Sharing out the kinetic energy in H₇⁶⁺ as a piece of the face-centred cubic lattice

Nuclei 1–7, each of charge 1, are fixed at (0,0,2), (0,1,1), (0,2,0), (1,1,0), (1,1,2), (2,1,1) and (2,2,2), in units of 1.2/√2. An electron in ℝ³, at distances r₁, …, r₇ from them, has H = −½Δ − 1/r₁ − … − 1/r₇ in atomic units. How well do fragments of fewer than 7 nuclei bound its ground energy E from below?

Bounds are rounded outwards (lower ones down, upper ones up). Gaps, and the percentages of them closed, come from the printed bounds.

The point group Cs makes the sites within {2,5}, {3,7} and {4,6} equivalent. The distances are
site | to 1 | to 2 | to 3 | to 4 | to 5 | to 6 | to 7
1 | 0 | 1.2 | 2.4 | 2.08 | 1.2 | 2.08 | 2.4
2 | 1.2 | 0 | 1.2 | 1.2 | 1.2 | 1.70 | 2.08
3 | 2.4 | 1.2 | 0 | 1.2 | 2.08 | 2.08 | 2.4
4 | 2.08 | 1.2 | 1.2 | 0 | 1.70 | 1.2 | 2.08

If H is an average of Hamiltonians with charges on fewer sites, E is at least the average of their ground energies, since H's ground state is a trial state for each of these fragments. If each fragment's weight is shared among its images under Cs, it's enough to match the total charges 1 on {1}, 2 on {2,5}, 2 on {3,7} and 2 on {4,6}. Single atoms do best with charge 7 each and the weights 1/7, 2/7, 2/7 and 2/7, which gives E ≥ −24.5. For more sites, a search with linear programs picks weights, and charges in steps of 0.5. Beyond pairs it skips some sets of sites, favouring the most spread out. Pairs are certified in spheroidal coordinates, larger fragments by Birman–Schwinger.

With nearest-neighbour pairs:
−½Δ − 3.5/r₁ − 3.5/r₂ (sites 1.2 apart) ≥ −9.55, weight 2/7
−½Δ − 3.5/r₂ − 3.5/r₃ (sites 1.2 apart) ≥ −9.55, weight 2/7
−½Δ − 3.5/r₃ − 3.5/r₄ (sites 1.2 apart) ≥ −9.55, weight 2/7
−½Δ − 3.5/r₄ − 3.5/r₆ (sites 1.2 apart) ≥ −9.55, weight 1/7
The charges add up: (2/7)(3.5) = 1 on {1}; (2/7)(3.5) + (2/7)(3.5) = 2 on {2,5}; (2/7)(3.5) + (2/7)(3.5) = 2 on {3,7}; (2/7)(3.5) + (1/7)(7) = 2 on {4,6}. So E ≥ −(2/7)(9.55) − (2/7)(9.55) − (2/7)(9.55) − (1/7)(9.55) ≥ −9.55.

With all pairs:
−½Δ − 3.5/r₁ − 3.5/r₄ (sites 2.08 apart) ≥ −7.87, weight 2/7
−½Δ − 3.5/r₂ − 3.5/r₆ (sites 1.70 apart) ≥ −8.35, weight 1/7
−½Δ − 3.5/r₂ − 3.5/r₇ (sites 2.08 apart) ≥ −7.87, weight 3/7
−½Δ − 3.5/r₃ − 3.5/r₆ (sites 2.08 apart) ≥ −7.87, weight 1/7
The charges add up: (2/7)(3.5) = 1 on {1}; (1/7)(3.5) + (3/7)(3.5) = 2 on {2,5}; (3/7)(3.5) + (1/7)(3.5) = 2 on {3,7}; (2/7)(3.5) + (1/7)(3.5) + (1/7)(3.5) = 2 on {4,6}. So E ≥ −(2/7)(7.87) − (1/7)(8.35) − (3/7)(7.87) − (1/7)(7.87) ≥ −7.94.

With triples:
−½Δ − 2.5/r₁ − 2.5/r₃ − 2.5/r₆ (sites 2.4, 2.08, 2.08 apart) ≥ −5.73, weight 22/61
−½Δ − 2/r₁ − 2/r₃ − 2/r₇ (sites 2.4, 2.4, 2.4 apart) ≥ −3.92, weight 3/61
−½Δ − 2/r₂ − 2.5/r₃ − 2.5/r₅ (sites 1.2, 1.2, 2.08 apart) ≥ −6.69, weight 6/61
−½Δ − 2/r₂ − 2.5/r₄ − 2.5/r₅ (sites 1.2, 1.2, 1.70 apart) ≥ −6.97, weight 14/61
−½Δ − 2/r₂ − 2/r₄ − 2.5/r₇ (sites 1.2, 2.08, 2.08 apart) ≥ −5.39, weight 16/61
The charges add up: (22/61)(2.5) + (3/61)(2) = 1 on {1}; (6/61)(4.5) + (14/61)(4.5) + (16/61)(2) = 2 on {2,5}; (22/61)(2.5) + (3/61)(4) + (6/61)(2.5) + (16/61)(2.5) = 2 on {3,7}; (22/61)(2.5) + (14/61)(2.5) + (16/61)(2) = 2 on {4,6}. So E ≥ −(22/61)(5.73) − (3/61)(3.92) − (6/61)(6.69) − (14/61)(6.97) − (16/61)(5.39) ≥ −5.94.

With quadruples:
−½Δ − 2/r₁ − 1.5/r₂ − 1.5/r₄ − 2/r₆ (sites 1.2, 2.08, 2.08, 1.2, 1.70, 1.2 apart) ≥ −5.76, weight 4/47
−½Δ − 1.5/r₁ − 1/r₂ − 1.5/r₄ − 2/r₇ (sites 1.2, 2.08, 2.4, 1.2, 2.08, 2.08 apart) ≥ −4.17, weight 10/47
−½Δ − 2/r₁ − 1.5/r₂ − 2/r₄ − 2.5/r₇ ≥ −6.09, weight 10/47
−½Δ − 2/r₁ − 1.5/r₃ − 1.5/r₄ − 2/r₇ (sites 2.4, 2.08, 2.4, 1.2, 2.4, 2.08 apart) ≥ −4.66, weight 2/47
−½Δ − 1.5/r₂ − 2/r₃ − 1.5/r₅ − 2/r₆ (sites 1.2, 1.2, 1.70, 2.08, 2.08, 1.2 apart) ≥ −5.76, weight 21/47
The charges add up: (4/47)(2) + (10/47)(1.5) + (10/47)(2) + (2/47)(2) = 1 on {1}; (4/47)(1.5) + (10/47)(1) + (10/47)(1.5) + (21/47)(3) = 2 on {2,5}; (10/47)(2) + (10/47)(2.5) + (2/47)(3.5) + (21/47)(2) = 2 on {3,7}; (4/47)(3.5) + (10/47)(1.5) + (10/47)(2) + (2/47)(1.5) + (21/47)(2) = 2 on {4,6}. So E ≥ −(4/47)(5.76) − (10/47)(4.17) − (10/47)(6.09) − (2/47)(4.66) − (21/47)(5.76) ≥ −5.45.

All 7 nuclei together, with 9 Sturmian shells each, give −5.1038 ≤ E ≤ −5.0955 in 1.3 s. Gaps are measured from −5.0955.
fragments | site sets tried | lower | gap/(−E) | previous gap closed | added time
atoms | 4 | −24.5 | 381% | – | –
nearest-neighbour pairs | 6 | −9.55 | 87% | 77% | 70 ms
all pairs | 12 | −7.94 | 56% | 36% | 0.2 s
triples | 13 | −5.94 | 17% | 70% | 10 s
quadruples | 11 | −5.45 | 7.0% | 58% | 18 s

By weight, the chosen pairs are 2.03 apart, against 1.67 over all 21 pairs. Searching again without one pair and its equivalents takes −7.94 to −8.11 for {2,6}, −8.04 for {2,7}, −8.01 for {1,4} and −7.97 for {3,6}. The pair bound lets each fragment choose its own state, with these uncertified moments:
state | ⟨−½Δ⟩ | ⟨1/r⟩ at 1 | ⟨1/r⟩ at 2,5 | ⟨1/r⟩ at 3,7 | ⟨1/r⟩ at 4,6
{1,4}, charges 3.5, 3.5 | 5.87 | 1.96 | – | – | 1.96
{2,6}, charges 3.5, 3.5 | 5.61 | – | 1.99 | – | 1.99
{2,7}, charges 3.5, 3.5 | 5.87 | – | 1.96 | 1.96 | –
{3,6}, charges 3.5, 3.5 | 5.87 | – | – | 1.96 | 1.96
all 7 | 1.2 | 0.733 | 1.12 | 0.703 | 0.947
On average they pay 5.83 of kinetic energy for 13.8 of attraction, where the real state pays 1.2 for 6.3.

The nuclei repel by at least 13.64, so the −9.55 from nearest-neighbour pairs, unlike the atoms' bound, puts this geometry above −0.5, the energy of hydrogen and 6 distant bare nuclei.